Exactly solvable pieces for the spin-1/2 Heisenberg model on a planar tiling (3³; 3⁹), J = (1, 1)

Spins 1/2 sit on an infinite planar tiling with the polygons (3³; 3⁹) around its vertices. Its 2D cell has two sites (A, B), and A(1,0) is A shifted by (1,0) cells. Each cell's six bonds form two symmetry classes:
class 1, J₁ = 1: A–A(1,0), A–A(0,1), A–A(1,−1) (making a connected net)
class 2, J₂ = 1: A–B, A–B(−1,0), A–B(0,−1) (making a connected net)
H = Σ J Sᵢ·Sⱼ counts each bond once, with ħ = 1. Bound the ground-state energy per site, e.

Decimal bounds are rounded outwards (lower ones down, upper ones up). Gaps and percentages come from the printed numbers.

Let cₖ be the mean of ⟨S·S⟩ over class k. The classes have 3/2 and 3/2 bonds per site, so e = (3/2)c₁ + (3/2)c₂. An operator inequality on a small piece, averaged over its symmetry copies, constrains c₁ and c₂ in any state. Minimizing e under such constraints gives a lower bound. A piece's sites are numbered as listed, and a sum of spins shares its letter with its quantum number.

Single bonds allow −3/4 ≤ c₁, c₂ ≤ 1/4, so e ≥ −9/4, with the optimum c = (−3/4, −3/4).

Stars.
(a) On the four-arm star {A, B, A(1,0), B(−1,0), B(0,−1)}, K = S₂+S₃+S₄+S₅ and T = S₁+K give S₁·K = (1/2)T(T+1) − (1/2)K(K+1) − 3/8, with minimum −3/2 at (K, T) = (2, 3/2) (next −1 at (1, 1/2), then 0 at (0, 1/2)). Its bonds 1–3 (class 1) and 1–2, 1–4, 1–5 (class 2) give c₁ + 3c₂ ≥ −3/2, which the last optimum's −3 violates.
(b) On the nine-arm star {A, B, A(1,0), A(−1,0), A(0,1), A(0,−1), B(−1,0), B(0,−1), A(1,−1), A(−1,1)}, K = S₂+…+S₁₀ and T = S₁+K give S₁·K = (1/2)T(T+1) − (1/2)K(K+1) − 3/8, with minimum −11/4 at (K, T) = (9/2, 4) (next −9/4 at (7/2, 3), then −7/4 at (5/2, 2)). Its bonds 1–3, 1–4, 1–5, 1–6, 1–9, 1–10 (class 1) and 1–2, 1–7, 1–8 (class 2) give 6c₁ + 3c₂ ≥ −11/4, which the last optimum's −27/4 violates.
By (a) and (b), e = (3/10)(c₁ + 3c₂) + (1/5)(6c₁ + 3c₂) ≥ −9/20 − 11/20 = −1, now at c = (−1/4, −5/12).

Simplices.
(c) On the triangle {A, A(1,0), A(1,−1)}, T = S₁+S₂+S₃ gives S₁·S₂ + S₁·S₃ + S₂·S₃ = (1/2)T(T+1) − 9/8, with minimum −3/4 at T = 1/2 (next 3/4 at 3/2). Its three bonds of class 1 give 3c₁ ≥ −3/4, which the last optimum's −3/4 just meets.
(d) The triangle {A, B, A(0,1)} has the levels of (c). Its bonds 1–3 (class 1) and 1–2, 2–3 (class 2) give c₁ + 2c₂ ≥ −3/4, which the last optimum's −13/12 violates.
By (c) and (d), e = (1/4)(3c₁) + (3/4)(c₁ + 2c₂) ≥ −3/16 − 9/16 = −3/4, now at c = (−1/4, −1/4).

Complete multipartite pieces gain nothing, as c = (−1/4, −1/4) still satisfies all 3 inequalities kept for these pieces, which aren't listed here.

Pieces with weighted inner bonds.
(e) On the tetrahedron {B, A, A(1,0), A(0,1)}, K = S₂+S₃+S₄ and T = S₁+K give 3S₁·K + S₂·S₃ + S₂·S₄ + S₃·S₄ = (3/2)T(T+1) − K(K+1) − 9/4, with minimum −3 at (K, T) = (1/2, 0) and (3/2, 1) (next 0 at (1/2, 1), then 3 at (3/2, 2)). Its bonds 2–3, 2–4, 3–4 (class 1) and 1–2, 1–3, 1–4 (class 2), counted with their weights, give 3c₁ + 9c₂ ≥ −3, which the last optimum's −3 just meets.
(f) On the 5-site piece {A, A(1,0), A(1,−1), B, A(0,1)}, K = S₄+S₅, L = S₃+K and T = S₁+S₂+L give 2(S₁·S₂ + S₁·L + S₂·L) + 3S₄·S₅ = T(T+1) − L(L+1) + (3/2)K(K+1) − 15/4, with minimum −15/4 at (K, L, T) = (0, 1/2, 1/2) and (1, 3/2, 1/2) (next −3/4). Its bonds 1–2, 1–3, 1–5, 2–3, 2–5 (class 1) and 1–4, 2–4, 4–5 (class 2), counted with their weights, give 10c₁ + 7c₂ ≥ −15/4, which the last optimum's −17/4 violates.
By (e) and (f), e = (3/46)(3c₁ + 9c₂) + (3/23)(10c₁ + 7c₂) ≥ −9/46 − 45/92 = −63/92, now at c = (−17/92, −25/92).

Trial states give upper bounds.
Put B down and A up, reversing with each step along the second axis. Then 2 of 3 and 2 of 3 bonds are antiparallel, so c = (−1/12, −1/12) and e ≤ −1/4 = −0.25.
On each antiparallel bond, with i up and j down, now apply exp(−2iθ SˣᵢSʸⱼ), and write s = sin θ, u = cos θ. These gates commute, and a partner of spin S shortens a site's mean spin by u^(2S). Summing 2S over a site's partners gives m = 6 (A) and 2 (B). With g = uᵐ⁻¹, a gated bond's ⟨S·S⟩ is multiplied by gᵢgⱼ + s(gᵢ + gⱼ), and any other's by u^(2S) for each partner that its ends don't share:
  c₁ = (1/12)u⁶ − (1/6)u¹⁰ − (1/3)su⁵
  c₂ = (1/12)u⁴ − (1/6)u⁶ − (1/6)su − (1/6)su⁵
At s = 0.28, c ≈ (−0.1217, −0.1425) and e ≤ −0.3963.
Or isolate the bond {A, B}, repeated in every cell. Rotation-averaged ground states make all other bonds vanish. So e ≤ (−3/4)/2 = −3/8 = −0.375.

Each row keeps the pieces above it, except in the last column. Gaps run from the exact fractions above to the −0.3963 of the gated state, relative to its magnitude.
pieces added | inequalities kept for these pieces (the strongest for each left side) | e ≥ | gap | e ≥ from these and single bonds
single bonds | 4 | −2.2500 | 468% | −2.2500
stars | 7 | −1.0000 | 152% | −1.0000
simplices | 3 | −0.7500 | 89% | −0.7500
complete multipartite pieces | 3 | −0.7500 | 89% | −1.5000
pieces with weighted inner bonds | 47 | −0.6848 | 73% | −0.6848
The last column also rests on:
  2c₁ + 2c₂ ≥ −2, from equal weights on the square {A, B, A(1,0), A(0,1)} (opposite corners first)
  for complete multipartite pieces, e = (3/4)(2c₁ + 2c₂) ≥ −3/2
Of the inequalities kept in all rows together, 53 aren't printed above, as no bound in the table needs them.

So −0.6848 ≤ e ≤ −0.3963. The gated state leaves slack 1.3524 in (e) and 1.5355 in (f). Multiplied by 3/46 and 3/23, that is 31% and 69% of the gap of 0.2885. With e ≤ −0.3963, single bonds and the lettered inequalities force −0.250 ≤ c₁ ≤ 0.104; −0.368 ≤ c₂ ≤ −0.014.